Bounds on ground-state correlations in the t–J model on the chain at n = 2/3

Spin-½ electrons move on an infinite one-dimensional lattice, and the operators c are projected so that no site is doubly occupied. The bonds are j–(j+1). Each site has two bonds.

  H = Σ_bonds [−t T_ij + J(S_i·S_j − (1/4) n_i n_j)],

with T_ij = Σ_σ (c†_iσ c_jσ + h.c.), n_i = n_i↑ + n_i↓ and S_i the spin at i. Here t = 1 and J = 1. There are n = 2/3 electrons per site, and e is the ground-state energy per site. What can be proved about ⟨n_0 n_1⟩ and ⟨T_01⟩ and about other local means, in any ground state averaged over the translations and point symmetries of H?

Bounds and proved ranges are rounded outwards (lower ends down, upper ends up), and a tiny safety margin can shift even round values. Percentages and ratios come from the printed numbers.

Averaging also over spin rotations changes none of the means bounded here. The state's expectation values (moments) have the given density, and obey four more kinds of constraint. Minimizing and maximizing a mean over all symmetric moments that do so is a semidefinite program, whose dual certifies the range.

Positivity: ⟨O†O⟩ ≥ 0 for every O on one bond, and for all linear combinations of the following. Operators are taken from windows: those of radius 0 to 9, counted in bonds, around the sites 0 1 2 3 4 5 hold 6, 8, 10, 12, …, 22 and 24 sites. The largest supplies c_i. That of radius 6 supplies S_i; n_i; c†_i c_j; c_i c_j; ñ_i c_j; S_i c_j; S_i S_j. Here a pair i, j is a bond; ñ_i = n_i − 2/3. Adjoints and all spin components are included. Positivity is also imposed for all O on the sites 0 1 2 3 4. These involve 750 moments and give e ≥ −0.8372.

Energy: a ground state lies below every trial state. Uncorrelated sites, filled at random, have energy −1/9. A Fermi sea with one fixed spin direction on each site (a net spin of 0.33 per site) gives e ≤ −0.5513. Matrix-product states of bond dimension 16, 40 and 100 give e ≤ −0.8198, −0.8219 and −0.8222. So the moments' energy is held below −0.8222.

Stationarity: ⟨[H, O]⟩ = 0 for every number-conserving O. A search among O of low degree gave four independent equations with no new moments, raising the bound to −0.8369.

Stability: the state is a ground state of H − μN for some chemical potential μ, so ⟨O†[H − μN, O]⟩ ≥ 0. This is imposed for linear combinations of one-site operators from the window of radius 6. Since μ is unknown, they have to conserve N. For Hermitian O it is the sum rule ⟨[O, [H, O]]⟩ ≥ 0:
  O = n_0 gives 2⟨T_01⟩ ≥ 0;
  O = Sᶻ_0 gives 0.5⟨T_01⟩ − (4/3)⟨S_0·S_1⟩ ≥ 0.

The table has the proved ranges as constraints are added, and then as some are weakened again.
constraints | ⟨n_0 n_1⟩ | ⟨T_01⟩ | seconds
single bonds and energy | 0.3333 to 0.5112 | 0.3110 to 0.6667 | <0.1
positivity and energy | 0.3537 to 0.4031 | 0.5138 to 0.5565 | 8
+ stationarity | 0.3642 to 0.3971 | 0.5200 to 0.5490 | 8
+ stability | 0.3642 to 0.3971 | 0.5200 to 0.5490 | 8
all four, with the mean-field ceiling −0.5513 | 0.3374 to 0.6050 | 0.1214 to 0.5562 | 8
no energy ceiling | 0.3333 to 0.6667 | −0.0001 to 0.5562 | 6
no energy ceiling and no stability | 0.3333 to 0.6667 | −0.5562 to 0.5562 | 7
For ⟨n_0 n_1⟩, stationarity narrows the range by 33%. With no ceiling it is 10 times as wide. For ⟨T_01⟩, stationarity narrows the range by 32%. With no ceiling it is 19 times as wide, and there stability cuts 50% of the range.

With all constraints, the proved ranges are these, beside uncertified values.
mean | bonds apart | proved range | best trial state | mean field
⟨T_01⟩ | 1 | 0.5200 to 0.5490 | 0.5382 | 0.5513
⟨T_02⟩ | 2 | 0.209 to 0.325 | 0.267 | −0.276
⟨T_03⟩ | 3 | −0.101 to 0.095 | −0.001 | 0.000
⟨T_04⟩ | 4 | −0.278 to 0.007 | −0.127 | 0.138
⟨S_0·S_1⟩ | 1 | −0.204 to −0.179 | −0.189 | 0.092
⟨S_0·S_2⟩ | 2 | −0.094 to −0.029 | −0.052 | 0.106
⟨S_0·S_3⟩ | 3 | −0.025 to 0.078 | 0.029 | 0.111
⟨S_0·S_4⟩ | 4 | −0.147 to 0.079 | −0.018 | 0.110
⟨n_0 n_1⟩ | 1 | 0.3642 to 0.3971 | 0.3798 | 0.3685
⟨n_0 n_2⟩ | 2 | 0.402 to 0.438 | 0.420 | 0.425
⟨n_0 n_3⟩ | 3 | 0.418 to 0.462 | 0.441 | 0.444
⟨n_0 n_4⟩ | 4 | 0.392 to 0.493 | 0.440 | 0.440

The sign of the spin correlation is antiferromagnetic for ⟨S_0·S_1⟩ and ⟨S_0·S_2⟩, and left open for ⟨S_0·S_3⟩ and ⟨S_0·S_4⟩. The ranges exclude the mean-field value of 7 of these means. The energy itself is known to 2.1% of the 0.7111 gained over the uncorrelated sites: −0.8369 ≤ e ≤ −0.8222.